A bound from hypervirial identities for a sextic potential in four dimensions

(a) A particle in four dimensions has H = −∇² + V with V = 9r⁶ + r⁴/2 + 2r² (ħ²/2m = 1). E₀ is its lowest energy with angular momentum ℓ = 1. Bound E₀ from below using only the relations between the moments of an eigenstate.
(b) As in (a), with V = 9r⁶ + 9r⁴ + 2r².

Bounds are rounded outwards (lower ones down, upper ones up). Gaps and percentages come from the rounded numbers as printed.

(a) Writing ψ = rYf(r), with Y a spherical harmonic, makes f a radial function in 6 dimensions, with ∇²f = f″ + 5f′/r and weight r⁵.

In an eigenstate the commutator of H with rⁿ⁺¹ d/dr averages to zero. Eliminating f′² by the equation of motion leaves E⟨rⁿ⟩ = ⟨rⁿV + rⁿ⁺¹V′/(2n + 2)⟩ − (n(n − 4)(n + 4)/(4(n + 1)))⟨rⁿ⁻²⟩. A combination of these reads E⟨w⟩ = ⟨wU⟩, and if its weight w(r) is positive then E ≥ inf U.

Here
  n = 2: E⟨r²⟩ = ⟨18r⁸ + 5r⁶/6 + 8r⁴/3 + 2⟩
The weight w = r² gives wU = 18r⁸ + 5r⁶/6 + 8r⁴/3 + 2, and
  r²(U − 7) = 18r⁸ + 5r⁶/6 + 8r⁴/3 − 7r² + 2 = (r² − 2/5)²(18r⁴ + 457r²/30 + 898/75) + 53r²/375 + 158/1875 ≥ 0
so E₀ ≥ 7.

Add
  n = 4: E⟨r⁴⟩ = ⟨72r¹⁰/5 + 7r⁸/10 + 12r⁶/5⟩
  n = 6: E⟨r⁶⟩ = ⟨90r¹²/7 + 9r¹⁰/14 + 16r⁸/7 − 30r⁴/7⟩
The weight w = r⁶ − 2r⁴ + 9r²/8 = r²(r² − 1)² + r²/8 gives wU = 90r¹²/7 − 1971r¹⁰/70 + 2959r⁸/140 − 309r⁶/80 − 9r⁴/7 + 9/4, and
  r²(8r⁴ − 16r² + 9)(U − 10) = 720r¹²/7 − 7884r¹⁰/35 + 5918r⁸/35 − 1109r⁶/10 + 1048r⁴/7 − 90r² + 18 = (r² − 1/2)²[(r² − 1)²(720r⁴/7 + 2916r²/35 + 726/35) + 64(r² − 249/280)² + 789/1225] + 887r⁶/70 + 33r⁴/70 ≥ 0
so E₀ ≥ 10.

Upper bound. The mean energy of any trial state is at least E₀. The state f = e^(−ar²/2) has ⟨rⁿ⁺²⟩/⟨rⁿ⟩ = (n + 6)/(2a), and kinetic energy 3a. So ⟨H⟩ = 3a + 540/a³ + 6/a² + 6/a, which has a minimum near a = 4.97, and a = 5 gives E₀ ≤ 15 + 108/25 + 6/25 + 6/5 = 519/25 < 20.8.

A more flexible state does better. Take f = (1 + 7r²/2)φ with φ = e^(−7r²/2), so that f′/φ = −49r³/2. Averaging over the normalized φ², ⟨rⁿ⁺²⟩/⟨rⁿ⟩ = (n + 6)/14, so ⟨r²⟩ = 3/7, ⟨r⁴⟩ = 12/49, ⟨r⁶⟩ = 60/343, ⟨r⁸⟩ = 360/2401 and ⟨r¹⁰⟩ = 360/2401. Then
  norm = ⟨49r⁴/4 + 7r² + 1⟩ = 3 + 3 + 1 = 7
  kinetic = ⟨2401r⁶/4⟩ = 105
  potential = ⟨441r¹⁰/4 + 553r⁸/8 + 37r⁶ + 29r⁴/2 + 2r²⟩ = 810/49 + 3555/343 + 2220/343 + 174/49 + 6/7 = 1851/49
and E₀ ≤ (105 + 1851/49)/7 = 6996/343 < 20.4.

So 10.0 ≤ E₀ ≤ 20.4, a gap of 51% of the height above the bottom of the well. Numerically (uncertified) E₀ ≈ 20.29. On the same scale the lower bounds 7.0 and 10.0 miss it by 66% and 51%, and the upper bounds 20.8 and 20.4 by 2.5% and 0.54%.

(b) Here
  n = 2: E⟨r²⟩ = ⟨18r⁸ + 15r⁶ + 8r⁴/3 + 2⟩
The weight w = r² gives wU = 18r⁸ + 15r⁶ + 8r⁴/3 + 2, and
  r²(U − 82/9) = 18r⁸ + 15r⁶ + 8r⁴/3 − 82r²/9 + 2 = (r² − 1/3)²(18r⁴ + 26r² + 18) + r⁶ ≥ 0
so E₀ ≥ 82/9 > 9.11.

Add
  n = 4: E⟨r⁴⟩ = ⟨72r¹⁰/5 + 63r⁸/5 + 12r⁶/5⟩
  n = 6: E⟨r⁶⟩ = ⟨90r¹²/7 + 81r¹⁰/7 + 16r⁸/7 − 30r⁴/7⟩
The weight w = r⁶ − 7r⁴/4 + 7r²/8 = r²(r² − 7/8)² + 7r²/64 gives wU = 90r¹²/7 − 477r¹⁰/35 − 281r⁸/70 + 357r⁶/40 − 41r⁴/21 + 7/4, and
  r²(8r⁴ − 14r² + 7)(U − 66/5) = 720r¹²/7 − 3816r¹⁰/35 − 1124r⁸/35 − 171r⁶/5 + 17764r⁴/105 − 462r²/5 + 14 = (r² − 1/3)²[(r² − 1)²(720r⁴/7 + 5784r²/35 + 876/7) + 32r⁴ + 291r²/35 + 46/63] + 37r²/945 + 8/567 ≥ 0
so E₀ ≥ 66/5 = 13.2.

Upper bound. The state f = e^(−ar²/2) has ⟨rⁿ⁺²⟩/⟨rⁿ⟩ = (n + 6)/(2a), and kinetic energy 3a. So ⟨H⟩ = 3a + 540/a³ + 108/a² + 6/a, which has a minimum near a = 5.64, and a = 6 gives E₀ ≤ 18 + 5/2 + 3 + 1 = 49/2 = 24.5.

A more flexible state does better. Take f = (1 + 4r²)φ with φ = e^(−4r²), so that f′/φ = −32r³. Averaging over the normalized φ², ⟨rⁿ⁺²⟩/⟨rⁿ⟩ = (n + 6)/16, so ⟨r²⟩ = 3/8, ⟨r⁴⟩ = 3/16, ⟨r⁶⟩ = 15/128, ⟨r⁸⟩ = 45/512 and ⟨r¹⁰⟩ = 315/4096. Then
  norm = ⟨16r⁴ + 8r² + 1⟩ = 3 + 3 + 1 = 7
  kinetic = ⟨1024r⁶⟩ = 120
  potential = ⟨144r¹⁰ + 216r⁸ + 113r⁶ + 25r⁴ + 2r²⟩ = 2835/256 + 1215/64 + 1695/128 + 75/16 + 3/4 = 12477/256
and E₀ ≤ (120 + 12477/256)/7 = 6171/256 < 24.11.

So 13.20 ≤ E₀ ≤ 24.11, a gap of 45% of the height above the bottom of the well. Numerically (uncertified) E₀ ≈ 24.012. On the same scale the lower bounds 9.11 and 13.20 miss it by 62% and 45%, and the upper bounds 24.50 and 24.11 by 2.0% and 0.41%.